Ground-state phase diagram of the 3-state Potts model on the flattened diamond lattice

The infinite flattened diamond lattice has sites (0,0,0), (1,1,1), repeated with periods (0,0,4), (2,0,2) and (0,2,2), with metric R² = 7x² + 7y² + z². Each site has one of 3 colours s, and H = Σ J δ(sᵢ, sⱼ), counting each pair once, with couplings labelled by symmetry class.

class | R² | example | pairs per site
1 | 15 | (0,0,0) to (1,1,1) | 2
2 | 16 | (0,0,0) to (0,0,4) | 1
3 | 23 | (0,0,0) to (−1,1,3) | 2

Bound the ground-state energy per site, E₀, for all real J₁, J₂ and J₃.

With spatial averages P = ⟨δ(sᵢ, sⱼ)⟩, the energy per site is E = 2J₁P₁ + J₂P₂ + 2J₃P₃. An inequality that holds in every state of a small cluster can be averaged over all the cluster's symmetry images. That makes it a linear constraint on these moments in any configuration, periodic or not. Below, a, b, c, … are the values on a cluster's sites, in order, and brackets give the classes of their pairs.

On the triangle a (0,0,0), b (1,1,1), c (0,0,4) [ab in class 1; ac in 2; bc in 3], weights −1, 1, 1 give ⟨Σ N²⟩ = 3 − 2P₁ − 2P₂ + 2P₃ ≥ 1, or L₁ = 1 − P₁ − P₂ + P₃ ≥ 0. Here N is the total weight of the sites of one colour, and 3 integers with a given sum have the least Σ N² when as equal as possible.
On the sites of L₁, weights 1, −1, 1 give ⟨Σ N²⟩ = 3 − 2P₁ + 2P₂ − 2P₃ ≥ 1, or L₂ = 1 − P₁ + P₂ − P₃ ≥ 0.
On the sites of L₁, weights 1, 1, −1 give ⟨Σ N²⟩ = 3 + 2P₁ − 2P₂ − 2P₃ ≥ 1, or L₃ = 1 + P₁ − P₂ − P₃ ≥ 0.
On the tetrahedron a (2,0,2), b (1,1,1), c (0,0,0), d (1,−1,−1) [ab, bc, cd in 1; da in 3], one of a = b, b = c, c = d, d ≠ a must fail. Their failure rates obey 3(1 − P₁) + (P₃) ≥ 1, or L₄ = 2 − 3P₁ + P₃ ≥ 0.
On a (2,0,−2), b (1,−1,−1), c (0,0,0), d (1,1,1), e (2,0,2), f (1,−1,3), g (0,0,4), with [ab] for δ(a, b), add these lines, whose means follow the arrows:
  4([bc] + [ef]) + 2([ab] + [fg]) + [cd] + [de] → 14P₁
  6[bf] + 3([ae] + [cg]) → 12P₂
  6([be] + [cf]) + 2([ad] + [dg]) → 16P₃
  2[ce] − ([ac] + [eg]) → 0, in a further class 4, with R² = 32
Over 3⁷ states the least sum is 4, so L₅ = −2 + 7P₁ + 6P₂ + 8P₃ ≥ 0.

These, with the obvious P₁ ≥ 0, P₂ ≥ 0 and P₃ ≥ 0, enclose a polytope with 9 vertices. As E is linear, its least value at a vertex bounds E₀ from below.

vertex | k with Lₖ = 0 | P₁ | P₂ | P₃ | E
I | 1, 2, 3, 4 | 1 | 1 | 1 | 2J₁ + J₂ + 2J₃
II | 1, 3 | 0 | 1 | 0 | J₂
III | 2, 4 | 3/4 | 0 | 1/4 | (3J₁ + J₃)/2
IV | 1, 4 | 2/3 | 1/3 | 0 | (4J₁ + J₂)/3
V | 2, 3 | 0 | 0 | 1 | 2J₃
VI | 5 | 0 | 0 | 1/4 | J₃/2
VII | 5 | 2/7 | 0 | 0 | 4J₁/7
VIII | 4 | 2/3 | 0 | 0 | 4J₁/3
IX | 5 | 0 | 1/3 | 0 | J₂/3

Periodic structures realize these:
I: colour 1 everywhere.
II: colour 1 where x ≡ 0 mod 2; otherwise colour 2 (2-site cell).
III: colour 1 where x + y − z ≡ 0, 1 mod 8; otherwise colour 2 (4-site cell).
IV: colour 1 where z ≡ 0, 1, 5 mod 6; otherwise colour 2 (6-site cell).
V: colour 1 where z ≡ 0 mod 3; colour 2 for 1; otherwise colour 3 (6-site cell).
VI: colour 1 where x + y − z ≡ 0, 5 mod 6; colour 2 for 1, 2; otherwise colour 3 (6-site cell).
VII: colour 1 where z ≡ 0, 2 mod 7; colour 2 for 1, 3; otherwise colour 3 (14-site cell).
VIII: colour 1 where z ≡ 0, 1, 2 mod 9; colour 2 for 6, 7, 8; otherwise colour 3 (18-site cell).
IX: colour 1 where z ≡ 0, 2, 4 mod 9; colour 2 for 3, 5, 7; otherwise colour 3 (18-site cell).

As all 9 are realized, the bound is always exact. A realized vertex is a ground state wherever no adjacent vertex (in brackets) is lower, for example:
III: J₁ + 2J₂ + 3J₃ ≥ 0 (I), J₃ ≥ J₁ (V), J₁ + 3J₃ ≤ 0 (VIII).
IV: J₁ + J₂ + 3J₃ ≥ 0 (I), J₂ ≥ 2J₁ (II), J₂ ≤ 0 (VIII).
V: 2J₁ + J₂ ≥ 0 (I), J₂ ≥ 2J₃ (II), J₁ ≥ J₃ (III), J₃ ≤ 0 (VI).
VI: J₃ ≥ 0 (V), 8J₁ ≥ 7J₃ (VII), 2J₂ ≥ 3J₃ (IX).
VII: 7J₃ ≥ 8J₁ (VI), J₁ ≥ 0 (VIII), 7J₂ ≥ 12J₁ (IX).
VIII: J₁ + 3J₃ ≥ 0 (III), J₂ ≥ 0 (IV), J₁ ≤ 0 (VII).
IX: J₂ ≥ 0 (II), 3J₃ ≥ 2J₂ (VI), 12J₁ ≥ 7J₂ (VII).

The last table starts from the box in which each moment has its own range, and admits the Lₖ by cluster size. It counts the region's vertices and those that a structure realizes. The searches whose results were kept took 0.1 s, with candidate clusters and inequalities already listed.

inequalities | vertices | realized | relative volume
none | 8 | 3 | 2.16
up to 3 sites | 5 | 3 | 1.08
up to 4 sites | 7 | 6 | 1.01
up to 7 sites | 9 | 9 | 1.00